Counting the levels of BBe⁸⁺ under −8/9 at R = 6

An electron in ℝ³ has H = −½Δ − 5/r_A − 4/r_B in atomic units, with A and B fixed 6 apart. How many states, not counting spin, lie below E = −8/9?

Intervals for energies are rounded outwards (lower ends down, upper ends up).

The united atom, of charge 9, has n < 27/4 there, or 1 + 4 + 9 + 16 + 25 + 36 = 91 states. The classical phase space holds 83.0. None of this is a proof.

With ξ = (r_A+r_B)/6, η = (r_B−r_A)/6 and axial angular momentum ±m, 2r_Ar_B(H + 8/9) splits into
X = −∂(ξ²−1)∂ + m²/(ξ²−1) + 16(ξ²−1) − 54ξ and Y = −∂(1−η²)∂ + m²/(1−η²) + 16(1−η²) − 6η.
Its positive prefactor keeps the number of negative directions, so each pair of eigenvalues with αᵢ + βⱼ < 0 is one level under −8/9, whose united-atom name has l = j+m and n = i+l+1. On Laguerre and Legendre series X and Y are diagonal plus squares. Dropping all squares gives αᵢ ≥ 8(2i+m+1) − m²/4 − 92.8125 and βⱼ ≥ l(l+1) − 6. Keeping the squares among the first N and L coefficients raises these floors, and setting the other coefficients to zero gives ceilings. That brackets the number of levels at each m:
N | L | m=0 | m=1 | m=2 | m=3 | m=4 | m≥5 | states | time
0 | 0 | 0–42 | 0–30 | 0–22 | 0–14 | 0–9 | 0–5 | 0–202 | 1 ms
2 | 3 | 6–37 | 6–26 | 6–19 | 4–11 | 2–4 | 0–1 | 42–159 | 8 ms
3 | 5 | 14–35 | 13–22 | 8–12 | 5–6 | 2 | 0 | 70–119 | 10 ms
4 | 7 | 20–28 | 14–15 | 9 | 5 | 2 | 0 | 80–90 | 20 ms
5 | 9 | 21–22 | 14–15 | 9 | 5 | 2 | 0 | 81–84 | 20 ms
6 | 12 | 21 | 15 | 9 | 5 | 2 | 0 | 83 | 20 ms

Here are the eigenvalues, each certified to a unit in its last place, and the last β with which each α has a negative sum. All of them grow with m, so the first empty m ends the list.
m = 0: α = −56.8, −47.9, −35.1, −18.5, 1.1, …; β = 1.7, 11.9, 14.7, 21.1, 28.5, 38.3, 50.2, 64.2, …. −56.8 pairs up to 50.2 (1sσ to 7iσ); −47.9 pairs up to 38.3 (2sσ to 7hσ); −35.1 pairs up to 28.5 (3sσ to 7gσ); −18.5 pairs up to 14.7 (4sσ to 6dσ).
m = 1: α = −55.16, −43.01, −27.85, −9.57, 11.45, …; β = 9.44, 17.02, 21.11, 28.85, 38.57, 50.41, 64.31, …. −55.16 pairs up to 50.41 (2pπ to 7iπ); −43.01 pairs up to 38.57 (3pπ to 7hπ); −27.85 pairs up to 21.11 (4pπ to 6fπ); −9.57 pairs up to 9.44 (5pπ).
m = 2: α = −52.6, −38.0, −20.8, −0.9, …; β = 17.1, 23.2, 29.7, 39.2, 50.9, 64.7, …. −52.6 pairs up to 50.9 (3dδ to 7iδ); −38.0 pairs up to 29.7 (4dδ to 6gδ); −20.8 pairs up to 17.1 (5dδ).
m = 3: α = −49.4, −32.7, −13.7, …; β = 24.9, 31.5, 40.4, 51.8, …. −49.4 pairs up to 40.4 (4fφ to 6hφ); −32.7 pairs up to 31.5 (5fφ, 6gφ).
m = 4: α = −45.8, −27.3, …; β = 33.8, 42.1, 53.0, …. −45.8 pairs up to 42.1 (5gγ, 6hγ).
m = 5: α = −41.9, …; β = 44.3, …. No sum is negative.
That makes exactly 21 + 2×(15 + 9 + 5 + 2) = 83 states.

The last level in is 5pπ, in [−0.8907, −0.8906], and the first out is 7gπ, in [−0.8726, −0.8725]. Phase space was right to the digits shown.

At R = 12, X's last terms become 64(ξ²−1) − 108ξ, and Y's 64(1−η²) − 12η.
m = 0: α = −99.24, −77.10, −49.47, −17.65, 17.72, …; β = 3.75, 26.13, 33.00, 51.36, 56.59, 68.10, 77.28, 90.54, 105.93, …. −99.24 pairs up to 90.54 (1sσ to 8kσ); −77.10 pairs up to 68.10 (2sσ to 7hσ); −49.47 pairs up to 33.00 (3sσ to 5dσ); −17.65 pairs up to 3.75 (4sσ).
m = 1: α = −89.7, −64.5, −34.6, −0.9, …; β = 19.5, 40.1, 46.3, 61.4, 66.8, 78.2, 90.9, …. −89.7 pairs up to 78.2 (2pπ to 7iπ); −64.5 pairs up to 61.4 (3pπ to 6gπ); −34.6 pairs up to 19.5 (4pπ).
m = 2: α = −79.6, −51.7, −19.7, …; β = 35.2, 53.8, 59.1, 70.8, 79.3, 92.2, …. −79.6 pairs up to 79.3 (3dδ to 7iδ); −51.7 pairs up to 35.2 (4dδ).
m = 3: α = −69.2, −38.8, …; β = 50.9, 66.9, 71.7, …. −69.2 pairs up to 66.9 (4fφ, 5gφ).
m = 4: α = −58.3, …; β = 66.5, …. No sum is negative.
That makes exactly 18 + 2×(11 + 6 + 2) = 56 states. From R = 6, the list gains 8kσ but loses 16 levels.